Replacing the long-range repulsion in a C₁₂H₁₂ hydrocarbon with one square by a short-range lower bound

The molecule is C₁₂H₁₂, with the SMILES C=CC(=C)C=C1C=C(C=C)C1=C. Its 12 carbons, numbered in that order, have one π orbital each, and the 12 bonds are 1–2–3–4, 5–6–7–8–9–10, 11–12, 3–5, 6–11 and 8–11. The Hamiltonian is H = −Σ tᵢⱼhᵢⱼ + U Σ nᵢ↑nᵢ↓ + Σ Vᵢⱼ(nᵢ − 1)(nⱼ − 1), where hᵢⱼ = Σσ (c†ᵢσ cⱼσ + h.c.) hops along a bond. The hopping tᵢⱼ is 2.2 eV on 2–3, 3–5, 6–7, 6–11, 8–9 and 8–11, and 2.6 eV on the other bonds, with U = 8 eV. The geometry is idealized as flat, with bonds of 1.4 Å, regular rings, radial bonds from the rings and 120° angles in the chains; 1–2–3–5, 2–3–5–6, 3–5–6–11 and 11–8–9–10 are trans. The last sum has each pair of atoms once. At r Å apart, Vᵢⱼ is the screened form U/(2√(1 + 0.6117r²)) rounded to 0.01 eV, which at the shortest distances gives 2.70 eV at 1.40 Å, 2.17 eV at 1.98 Å and 1.87 eV at 2.42 Å.

E₀ is the lowest energy of this finite Pariser–Parr–Pople model with 12 π electrons. How much of the repulsion can a short-range model keep, while staying below it as an operator?

Bounds are rounded outwards (lower ones down, upper ones up), and the uniform repulsion W is rounded down. Errors come from the printed numbers.

Up to one-body terms the repulsion is ½Σᵢⱼ Vᵢⱼnᵢnⱼ, with Vᵢᵢ = U. Some of its rows are:
atom 1: 8.00, 2.70, 1.87, 1.66, 1.31, 1.02, 0.92, 0.76, 0.63, 0.60, 0.81, 0.71
atom 2: 2.70, 8.00, 2.70, 1.87, 1.87, 1.31, 1.09, 0.89, 0.72, 0.67, 0.99, 0.87
atom 3: 1.87, 2.70, 8.00, 2.70, 2.70, 1.87, 1.53, 1.15, 0.89, 0.81, 1.28, 1.04
atom 4: 1.66, 1.87, 2.70, 8.00, 1.87, 1.66, 1.67, 1.18, 0.93, 0.89, 1.17, 0.93
atom 5: 1.31, 1.87, 2.70, 1.87, 8.00, 2.70, 1.77, 1.42, 1.03, 0.89, 1.77, 1.42
atom 6: 1.02, 1.31, 1.87, 1.66, 2.70, 8.00, 2.70, 2.17, 1.42, 1.15, 2.70, 1.77

Put xᵢ = nᵢ − 1, so that Σxᵢ = 0; all eigenvalues below are on such neutral vectors. If V − W is positive semidefinite on them, dropping ½x·(V − W)x can only lower the energy. This is Onsager's argument, and it leaves the repulsion W and a one-body potential. The simpler model's ground state, tried in the full H, also gives an upper bound. A uniform on-site W can be as large as V's least eigenvalue, 4.575 eV, whose charge pattern is (0.02, −0.06, 0.18, −0.04, −0.26, 0.48, −0.33, 0.46, −0.23, 0.09, −0.50, 0.19). With W = 4.57 eV, the dropped term's mean in H's numerical ground state is spread over V's eigenvectors as follows.

eigenvalue v | ⟨x²⟩ along it | ½(v − 4.57)⟨x²⟩
4.575 | 0.5627 | 0.001
4.728 | 0.5372 | 0.042
4.916 | 0.5029 | 0.087
5.151 | 0.4967 | 0.144
5.315 | 0.4532 | 0.169
5.652 | 0.4608 | 0.249
6.198 | 0.2207 | 0.180
6.541 | 0.2087 | 0.206
7.367 | 0.1215 | 0.170
8.638 | 0.0711 | 0.145
11.804 | 0.0430 | 0.156

A small semidefinite program then chooses, for each of three ranges, a W that is positive semidefinite on neutral vectors and makes that mean nearly least, and V − W ⪰ 0 is checked exactly after rounding. The longest-ranged W is not shown. The table has each entry where some W isn't 0.

atom or pair | V | W on-site | W up to one bond
1 | 8.00 | 5.36 | 6.15
2 | 8.00 | 4.77 | 5.52
3 | 8.00 | 4.01 | 5.54
4 | 8.00 | 5.58 | 5.91
5 | 8.00 | 4.97 | 5.36
6 | 8.00 | 4.39 | 5.24
7 | 8.00 | 4.69 | 5.27
8 | 8.00 | 4.79 | 5.07
9 | 8.00 | 3.96 | 5.84
10 | 8.00 | 6.06 | 6.22
11 | 8.00 | 3.86 | 5.07
12 | 8.00 | 6.06 | 6.15
1–2 | 2.70 | 0 | 0.69
2–3 | 2.70 | 0 | 0.46
3–4 | 2.70 | 0 | 0.60
3–5 | 2.70 | 0 | 0.48
5–6 | 2.70 | 0 | 0.35
6–7 | 2.70 | 0 | 0.37
6–11 | 2.70 | 0 | 0.27
7–8 | 2.70 | 0 | 0.16
8–9 | 2.70 | 0 | 0.46
8–11 | 2.70 | 0 | 0.19
9–10 | 2.70 | 0 | 0.82
11–12 | 2.70 | 0 | 0.48

Each interacting model's energy is certified by Barta's inequality in Lieb's cone of spin-reflection-positive states, in about 12 s. The best determinant found, which breaks spin symmetry with |n↑ − n↓| up to 0.59, gives −20.340 eV, which is 2.804 eV above the last row's upper bound. Errors are measured from that bound, as shares of this correlation energy.

W | largest eigenvalue of V − W | dropped term's mean in H's state | Σ⟨nᵢ↑nᵢ↓⟩ in the simpler model | E₀ ≥ | E₀ ≤ | lower bound's error
none (Hartree) | 11.80 | 9.954 | 3.00 | −36.243 | −19.851 | 467%
uniform on-site | 7.23 | 1.549 | 2.02 | −24.809 | −23.016 | 59%
on-site | 7.06 | 1.080 | 1.95 | −24.302 | −23.057 | 41%
up to one bond | 5.27 | 0.521 | 1.90 | −23.688 | −23.119 | 19%
up to two bonds | 3.85 | 0.230 | 1.87 | −23.382 | −23.137 | 8.5%
all of V | 0.00 | 0.000 | 1.84 | −23.145 | −23.144 | –

Cutting V off in the fluctuations x, while keeping the one-body potential, isn't safe. Taking U alone or U and the bonds' Vᵢⱼ as W leaves least eigenvalues of −3.43 and −3.97 eV in V − W, and gives energies of about −18.981 and −23.041 eV, both above E₀.